Completing the square for a quartic single well

(a) A particle on the line has H = −d²/dx² + V with V = x⁴/2 + x³/4 − x (ħ²/2m = 1). E₀ is its lowest energy. Bound E₀ from below by factorizing H, and from above by a trial state.
(b) As in (a), with V = 2x⁴ + x³/4 − x.

Bounds are rounded outwards (lower ones down, upper ones up). Gaps, and the percentages by which bounds miss, come from the rounded numbers as printed.

(a) For real W(x), integrating ‖ψ′ + Wψ‖² by parts gives H = A†A + U, with A = d/dx + W and U = V + W′ − W². As A†A ≥ 0, E₀ ≥ inf U, and a number lies under U if the difference can be written with no negative term.

With W = ax², U = (1/2 − a²)x⁴ + x³/4 + (2a − 1)x, and inf U is largest near a = 0.486. For W = x²/2,
  W′ = x and W² = x⁴/4
  U = x⁴/4 + x³/4
  U + 1/20 = x⁴/4 + x³/4 + 1/20 = (x + 3/4)²[(1/4)(x − 1/4)² + 1/32] + 121/5120 ≥ 0
so E₀ ≥ −1/20 = −0.05.

With W = bx + a, U = x⁴/2 + x³/4 − b²x² − (2ab + 1)x + b − a², and inf U is largest near a = −0.425 and b = 0.919. For W = 5x/6 − 1/2,
  W′ = 5/6 and W² = 25x²/36 − 5x/6 + 1/4
  U = x⁴/2 + x³/4 − 25x²/36 − x/6 + 7/12
  U − 7/24 = x⁴/2 + x³/4 − 25x²/36 − x/6 + 7/24 = (x + 1)²[(1/2)(x − 3/4)² + 1/96] + x²/72 ≥ 0
so E₀ ≥ 7/24 > 0.291.

With W = kx² + bx + a, U = (1/2 − k²)x⁴ + (1/4 − 2bk)x³ − (2ak + b²)x² + (−2ab + 2k − 1)x + b − a², and inf U is largest near a = −0.316, b = 0.772 and k = 0.324. For W = x²/3 + 5x/6 − 1/3,
  W′ = 2x/3 + 5/6 and W² = x⁴/9 + 5x³/9 + 17x²/36 − 5x/9 + 1/9
  U = 7x⁴/18 − 11x³/36 − 17x²/36 + 2x/9 + 13/18
  U − 21/40 = (7/18)(x² − 11x/28 − 7/10)² + (1/384)(x + 8/5)² + 43x²/4480 ≥ 0
so E₀ ≥ 21/40 = 0.525.

Upper bound. The mean energy of any trial state is at least E₀. Take ψ = φ = e^(−2(x − 1/4)²/3), so that ψ′/φ = 1/3 − 4x/3. Averaging over the normalized φ², x is Gaussian with mean 1/4 and variance 3/8, so ⟨x⟩ = 1/4, ⟨x²⟩ = 7/16, ⟨x³⟩ = 19/64 and ⟨x⁴⟩ = 145/256. Then
  kinetic = ⟨16x²/9 − 8x/9 + 1/9⟩ = 7/9 − 2/9 + 1/9 = 2/3
  potential = ⟨x⁴/2 + x³/4 − x⟩ = 145/512 + 19/256 − 1/4 = 55/512
and E₀ ≤ 2/3 + 55/512 = 1189/1536 < 0.775.

A more flexible state does better. Take ψ = (1 − x/3)φ with φ = e^(−(x − 2/3)²/2), so that ψ′/φ = x²/3 − 11x/9 + 1/3. Averaging over the normalized φ², x is Gaussian with mean 2/3 and variance 1/2, so ⟨x⟩ = 2/3, ⟨x²⟩ = 17/18, ⟨x³⟩ = 35/27, ⟨x⁴⟩ = 739/324, ⟨x⁵⟩ = 1999/486 and ⟨x⁶⟩ = 49247/5832. Then
  norm = ⟨x²/9 − 2x/3 + 1⟩ = 17/162 − 4/9 + 1 = 107/162
  kinetic = ⟨x⁴/9 − 22x³/27 + 139x²/81 − 22x/27 + 1/9⟩ = 739/2916 − 770/729 + 2363/1458 − 44/81 + 1/9 = 125/324
  potential = ⟨x⁶/18 − 11x⁵/36 + x⁴/3 + 5x³/36 + 2x²/3 − x⟩ = 49247/104976 − 21989/17496 + 739/972 + 175/972 + 17/27 − 2/3 = 12137/104976
and E₀ ≤ (125/324 + 12137/104976)/(107/162) = 52637/69336 < 0.760.

So 0.525 ≤ E₀ ≤ 0.760, a gap of 19% of the zero-point energy (1.23). Numerically (uncertified) E₀ ≈ 0.7392. On the same scale the lower bounds −0.050, 0.291 and 0.525 miss it by 64%, 36% and 17%, and the upper bounds 0.775 and 0.760 by 2.9% and 1.7%. In the numerical state, and for the last W, ⟨A†A⟩ makes up 18% of E₀ − 21/40 and ⟨U − 21/40⟩ the other 82%.

(b) With W = ax, U = 2x⁴ + x³/4 − a²x² − x + a, and inf U is largest near a = 1.13. For W = x,
  W′ = 1 and W² = x²
  U = 2x⁴ + x³/4 − x² − x + 1
  U − 1/3 = 2x⁴ + x³/4 − x² − x + 2/3 = 2(x² + x/16 − 5/12)² + (253/384)(x − 172/253)² + 34/2277 ≥ 0
so E₀ ≥ 1/3 > 0.333.

With W = bx + a, U = 2x⁴ + x³/4 − b²x² − (2ab + 1)x + b − a², and inf U is largest near a = −0.331 and b = 1.34. For W = 4x/3 − 1/3,
  W′ = 4/3 and W² = 16x²/9 − 8x/9 + 1/9
  U = 2x⁴ + x³/4 − 16x²/9 − x/9 + 11/9
  U − 4/5 = 2x⁴ + x³/4 − 16x²/9 − x/9 + 19/45 = 2(x² + x/16 − 9/20)² + (83/5760)(x + 4/83)² + 107/6225 ≥ 0
so E₀ ≥ 4/5 = 0.8.

Upper bound. Take ψ = φ = e^(−(x − 1/6)²), so that ψ′/φ = 1/3 − 2x. Averaging over the normalized φ², x is Gaussian with mean 1/6 and variance 1/4, so ⟨x⟩ = 1/6, ⟨x²⟩ = 5/18, ⟨x³⟩ = 7/54 and ⟨x⁴⟩ = 149/648. Then
  kinetic = ⟨4x² − 4x/3 + 1/9⟩ = 10/9 − 2/9 + 1/9 = 1
  potential = ⟨2x⁴ + x³/4 − x⟩ = 149/324 + 7/216 − 1/6 = 211/648
and E₀ ≤ 1 + 211/648 = 859/648 < 1.326.

So 0.800 ≤ E₀ ≤ 1.326, a gap of 32% of the zero-point energy (1.63). Numerically (uncertified) E₀ ≈ 1.2813. On the same scale the lower bounds 0.333 and 0.800 miss it by 58% and 30%, and the upper by 2.7%. In the numerical state, and for the last W, ⟨A†A⟩ makes up 22% of E₀ − 4/5 and ⟨U − 4/5⟩ the other 78%.